15 + 2 + 2 unequal charges on the sphere S² with the Coulomb repulsion 1/r

19 classical particles lie on the unit sphere in ℝ³: 15 of kind A with charge q = 1, 2 of kind B with charge q = 3 and 2 of kind C with charge q = 10. A pair at chord distance r has the energy qq′ times 1/r. Enclose the lowest total energy E₀.

Bounds are rounded outwards (lower ones down, upper ones up). Unless stated otherwise, gaps come from the printed bounds, and shares of the gap are rounded so that they add up.

With t = x·y = 1 − r²/2, two unit charges have f(t) = 1/(2 − 2t)^(1/2). The zonal polynomials of S² are P₁ = t, P₂ = (3t² − 1)/2, P₃ = (5t³ − 3t)/2, P₄ = (35t⁴ − 30t² + 3)/8, … By the addition theorem, Σ_ij z_i z_j P_k(t_ij) ≥ 0 for any weights z.

First take z = q. Then any h = Σ c_k P_k ≤ f with c₁, c₂, … ≥ 0 gives E₀ ≥ [1681c₀ − 233h(1)]/2, as Σq = 41 and Σq² = 233. That is the Delsarte–Yudin problem for M = 1681/233 ≈ 7.215 equal particles. If their low multipoles vanished, a particle's partners would have Σ t^j = M⟨t^j⟩ − 1, with the uniform average ⟨t^j⟩, that is −1, 1.4049, −1, 0.4429, … The best h of degree m touches f at the nodes t of their Gauss or Radau rule, with weights w, and proves 116.5 Σ w f. The table uses the unrounded t and w.
m | t (w) | f(t) | lower bound
1 | −0.161 (6.21) | 0.6563 | 475.1
2 | −1 (1.38), 0.078 (4.84) | 0.5000, 0.7363 | 495.1
3 | −0.783 (2.12), 0.161 (4.1) | 0.5296, 0.7719 | 499.0

A single h touches f at the same t for all pairs, whatever their charges. Instead give pairs of the kinds a and b their own h_ab = c_ab + Σ G_k[a, b] P_k ≤ f. If the matrices G_k are positive semidefinite, each multipole term T_k = ½ Σ_ij q_i q_j G_k[a_i, a_j] P_k(t_ij) is nonnegative, and E is a constant plus Σ_pairs qq′(f − h_ab) + Σ T_k. A certificate of degree 3, checked in interval arithmetic, is
h_AA = 0.8229 + 0.5851 P₁ + 0.3687 P₂ + 0.2007 P₃
h_AB = 0.82366 + 0.5408 P₁ + 0.3052 P₂ + 0.1298 P₃
h_AC = 0.7902 + 0.4214 P₁ + 0.1674 P₂ + 0.0394 P₃
h_BB = 0.81534 + 0.5 P₁ + 0.2528 P₂ + 0.084 P₃
h_BC = 0.77637 + 0.3895 P₁ + 0.1386 P₂ + 0.0255 P₃
h_CC = 0.73525 + 0.3036 P₁ + 0.0761 P₂ + 0.0078 P₃
The G_k pass an exact positivity test, with determinants 8.5×10⁻⁹, 5.4×10⁻⁹, 6.3×10⁻¹⁰. The constant is qq′c_ab for each pair, less ½q² Σ_k G_k[a, a] for each particle:
E₀ ≥ 105 × 0.8229 + 90 × 0.82366 + 300 × 0.7902 + 9 × 0.81534 + 120 × 0.77637 + 100 × 0.73525 − 7.5 × 1.1545 − 9 × 0.8368 − 100 × 0.3875 = 516.68141.

Semidefinite programs give the best certificates. The middle columns are the dual optimum's nearest shell with at least 0.05 partners, as t (partners), and are uncertified.
degree | A around A | A around B | A around C | B around B | B around C | C around C | lower bound | seconds
1 | 0.08 (14) | 0.031 (15) | −0.163 (15) | −0.021 (1) | −0.226 (2) | −0.472 (1) | 479.9 | 0.1
2 | 0.418 (11.87) | 0.348 (10.13) | 0.053 (10.97) | 0.27 (0.61) | −0.056 (2) | −0.482 (1) | 505.0 | 0.2
3 | 0.632 (7.85) | 0.535 (6.94) | 0.11 (11.21) | 0.424 (1) | −0.022 (1.7) | −0.504 (0.72) | 516.72 | 0.2
5 | 0.753 (4.38) | 0.618 (5.37) | 0.274 (9.58) | 0.461 (0.89) | 0.026 (1.26) | −0.845 (1) | 524.02 | 0.3
7 | 0.791 (3.26) | 0.646 (5.32) | 0.32 (8.42) | 0.441 (0.75) | 0.02 (1.14) | −0.76 (0.45) | 525.601 | 0.6
12 | 0.789 (2.91) | 0.666 (5.3) | 0.337 (8.59) | 0.489 (1) | 0.069 (0.11) | −0.776 (0.96) | 525.858 | 1.1
20 | 0.789 (2.9) | 0.666 (5.3) | 0.338 (8.59) | 0.489 (1) | 0.071 (0.09) | −0.776 (0.98) | 525.859 | 2.0

The best of 800 numerical descents (point group Cs) has its nearest pairs in these ranges (up to four in a row).
pairs | t (partners) | energy of all such pairs
A around A | 0.82 to 0.66 (3.33), 0.42 to 0.13 (3.07), 0.03 to −0.05 (0.8), −0.16 (0.27) | 89.748
A around B | 0.7 to 0.62 (5), 0.29 (1), 0.08 (2), −0.36 (1) | 73.580
A around C | 0.39 to 0.3 (7), −0.02 (0.5), −0.09 to −0.2 (3.5), −0.26 to −0.27 (1.5) | 223.846
B around B | −0.07 (1) | 6.148
B around C | 0.11 (1), −0.3 (1) | 82.256
C around C | −0.96 (1) | 50.539
So 525.859 ≤ E₀ ≤ 526.117. Relative to the correlation energy (the 197.9 saved over random positions), the gap is 14% with a single h of degree 3, and with matrices 23% at degree 1, 11% at 2, 4.7% at 3, 1.1% at 5, 0.26% at 7, 0.13% at 12 and 0.13% at 20.

From unrounded values, the last gap comes from f − h on AA pairs (19%), f − h on AC pairs (15%), T₉ (13%), f − h on AB pairs (10%) and other terms, each no larger (43% in all). In the degree-20 certificate, the top eigenvectors of G₁, G₂, …, times the charges, weight a C 6.47, 3.64, 1.12, −0.66, −1.43, −1.12, 0.08, 1.62 times as much as an A, against the charge ratio 10.